Delsarte–Yudin bounds for 67 particles on the sphere S³ with the Coulomb repulsion 1/r

N = 67 classical particles lie on the unit sphere in ℝ⁴, and r is the chord between two. The energy E sums 1/r over all 2211 pairs, and E₀ is its minimum.

Bounds are rounded outwards (lower ones down, upper ones up). Gaps come from the printed bounds, and shares of the gap are rounded so that they add up.

With t = x·y = 1 − r²/2, a pair has f(t) = 1/(2 − 2t)^(1/2). The zonal polynomials of S³ are P₁ = t, P₂ = (4t² − 1)/3, P₃ = 2t³ − t, P₄ = (16t⁴ − 12t² + 1)/5, P₅ = (16t⁵ − 16t³ + 3t)/3, P₆ = (64t⁶ − 80t⁴ + 24t² − 1)/7, … By the addition theorem, each structure factor S_k = 1 + (2/67) Σ_pairs P_k(t) is a sum of squares. For h = Σ c_k P_k,
E = 2244.5 c₀ − 33.5 h(1) + Σ_pairs (f − h) + 33.5 Σ_(k≥1) c_k S_k,
so E₀ ≥ 2244.5 c₀ − 33.5 h(1) if h ≤ f and c₁, c₂, … ≥ 0.

Where should h touch f? The uniform moments are ⟨t^j⟩ = 0, 1/4, 0, 1/8, 0, 5/64, 0, 7/128, 0, … If S₁ to S_m vanished, a particle's 66 partners would have Σ t^j = 67⟨t^j⟩ − 1 = −1, 63/4, −1, 59/8, −1, 271/64, −1, 341/128, −1, … up to j = m. Rule m, the Gauss or Radau quadrature for these sums, puts w partners at each root t of a polynomial. As f's derivatives are nonnegative, its Hermite interpolant there is an h ≤ f. Each has c_k ≥ 0, and proves E₀ ≥ 33.5 Σ w f. The last column is the rule's own 1 + Σ w P_(m+1)(t), which no real configuration can make negative. All entries are calculated from the unrounded t and w.
m | polynomial | t (w) | f(t) | lower bound | S_(m+1)
1 | 66t + 1 | −0.015 (66) | 0.7018 | 1551 | −21
2 | (t + 1)(260t − 59) | −1 (13.02), 0.227 (52.98) | 0.5000, 0.8042 | 1645 | −23
3 | 248t² + 12t − 59 | −0.513 (32.39), 0.464 (33.61) | 0.5750, 0.9660 | 1711.5 | −11
4 | (t + 1)(354t² − 94t − 59) | −1 (4.56), −0.297 (36.07), 0.562 (25.37) | 0.5000, 0.6210, 1.069 | 1734.8 | −12
5 | 106t³ + 12t² − 49t − 2 | −0.719 (15.77), −0.041 (32.21), 0.647 (18.02) | 0.5393, 0.6932, 1.190 | 1750.9 | −6.7
6 | (t + 1)(752t³ − 162t² − 282t + 27) | −1 (2.05), −0.563 (20.69), 0.093 (28.62), 0.686 (14.64) | 0.5000, 0.5655, 0.7424, 1.262 | 1756.98 | −6.0
7 | 592t⁴ + 160t³ − 384t² − 60t + 27 | −0.826 (8.1), −0.368 (21.86), 0.211 (23.82), 0.713 (12.22) | 0.5233, 0.6046, 0.7958, 1.320 | 1760.15 | −2.4
8 | (t + 1)(720t⁴ + 32t³ − 432t² − 12t + 27) | −1 (0.91), −0.735 (10.76), −0.281 (21.13), 0.252 (21.67), 0.720 (11.53) | 0.5000, 0.5368, 0.6247, 0.8175, 1.337 | 1760.796 | 0.89
At m = 9, 64t⁵ + 80t⁴ − 32t³ − 48t² + 3 has a root outside (−1, 1). Rule 8 has S₁₀ = 8.5, S₁₁ = −0.89, S₁₂ = −2.2, S₁₃ = 0.43, S₁₄ = 1.7.

For an explicit h of degree 5, round the nodes to −0.7, −0.7, 0, 0, 0.6, 0.6 (doubled where h is tangent). Calculated unrounded and shown to 5 decimals, f's divided differences are
order 0: 0.54233, 0.54233, 0.70711, 0.70711, 1.11803, 1.11803
order 1: 0.15951, 0.2354, 0.35355, 0.68488, 1.39754
order 2: 0.10842, 0.16879, 0.55221, 1.18777
order 3: 0.08624, 0.29494, 1.05927
order 4: 0.16053, 0.58795
order 5: 0.32878
h = 0.54233 + 0.15951(t + 0.7) + 0.10842(t + 0.7)² + 0.08624(t + 0.7)²t + 0.16053(t + 0.7)²t² + 0.32878(t + 0.7)²t²(t − 0.6)
= 0.70711 + 0.35355t + 0.21116t² + 0.19592t³ + 0.42356t⁴ + 0.32878t⁵
= 0.81284 + 0.55426 P₁ + 0.39662 P₂ + 0.26235 P₃ + 0.13236 P₄ + 0.06165 P₅.
Here f − h = (t + 0.7)²t²(t − 0.6)² f⁽⁶⁾(ξ)/720 ≥ 0, h(1) = 2.22008 and E₀ ≥ 1750.

Rule 8 violates S₁₁ ≥ 0. Linear programs go further, with h ≤ f proved in interval arithmetic.
degree | k > 8 held at S_k ≈ 0 | nearest shells t (w) with w ≥ 0.01, uncertified | lower bound | next S_k ≤ −0.002 (k ≤ 26) | seconds
11 | 11 | −0.276 (20.99), 0.253 (21.58), 0.72 (11.51) | 1760.809 | S₁₂ = −3.0 | 0.04
12 | 11, 12 | −0.185 (14.39), 0.267 (20.39), 0.722 (11.36) | 1760.895 | S₁₃ = −2.1 | 0.05
13 | 11, 12, 13 | −0.061 (9.67), 0.283 (18.66), 0.723 (11.24) | 1760.958 | S₁₄ = −1.7 | 0.05
14 | 11, 12, 13, 14 | 0.034 (9.3), 0.301 (16.47), 0.724 (11.14) | 1760.999 | S₁₅ = −0.51 | 0.05
26 | 11, 12, 13, 14, 15, 18, 21, 22, 23 | 0.06 (9.37), 0.306 (15.73), 0.724 (11.12) | 1761.006 | – | 0.09

The best of 1000 numerical descents has, numerically, 14 kinds of site, with t from −0.934 to 0.786. Its verified energy gives 1761.006 ≤ E₀ ≤ 1761.680. Random positions average 1876.8, so the correlation energy (the amount that the upper bound saves) is 115.1. Relative to the correlation energy, the gap is 183% at degree 1, 101% at 2, 44% at 3, 23% at 4, 9.4% at 5, 4.1% at 6, 1.3% at 7, 0.77% at 8, 0.76% at 11, 0.68% at 12, 0.63% at 13, 0.59% at 14 and 0.59% at 26.

Of the remaining gap of 0.674, Σ (f − h) supplies 54.1% (all shares are uncertified, and from unrounded values). Here the trial's pairs are assigned to the relaxed optimum's nearest shell in t, for the first 7 of 9:
r | partners, relaxed | partners, trial | share of gap
0.743 | 11.1 | 11.31 | 46.6%
1.178 | 15.7 | 14.96 | 7.2%
1.371 | 9.37 | 11.34 | 0.3%
1.612 | 14.7 | 8.06 | under 0.1%
1.663 | 3.12 | 8.33 | under 0.1%
1.804 | 4.81 | 5.88 | under 0.1%
1.892 | 6.12 | 3.4 | under 0.1%
The S_k supply 45.9%, with 12.6% from those that the next table leaves out. Forbidding P_k at degree 26 adds the last column to the relative gap. A 0 means zero within the solvers' tolerance.
k | c_k | relaxed S_k | trial S_k | share of gap | loss
1 | 0.595 | 0 | 0 | 0% | 450%
2 | 0.479 | 0 | 1.1×10⁻⁶ | under 0.1% | 157%
6 | 0.0851 | 0 | 0.0080 | 3.4% | 8.2%
7 | 0.0358 | 0 | 0.028 | 5.0% | 2.9%
8 | 0.00935 | 0 | 0.087 | 4.0% | 0.31%
9 | 0 | 2.2 | 3.6 | 0% | 0
10 | 0 | 5.5 | 2.4 | 0% | 0
11 | 0.00257 | 0 | 0.94 | 12.0% | 0.064%
12 | 0.00385 | 0 | 0.46 | 8.9% | 0.12%

No slack term can exceed the gap, so a ground state has every r ≥ 0.33 (by interval bounds on the last f − h; the trial's least is 0.654) and S₁ ≤ 0.674/(33.5c₁) ≤ 0.034, or |Σx| ≤ 1.6.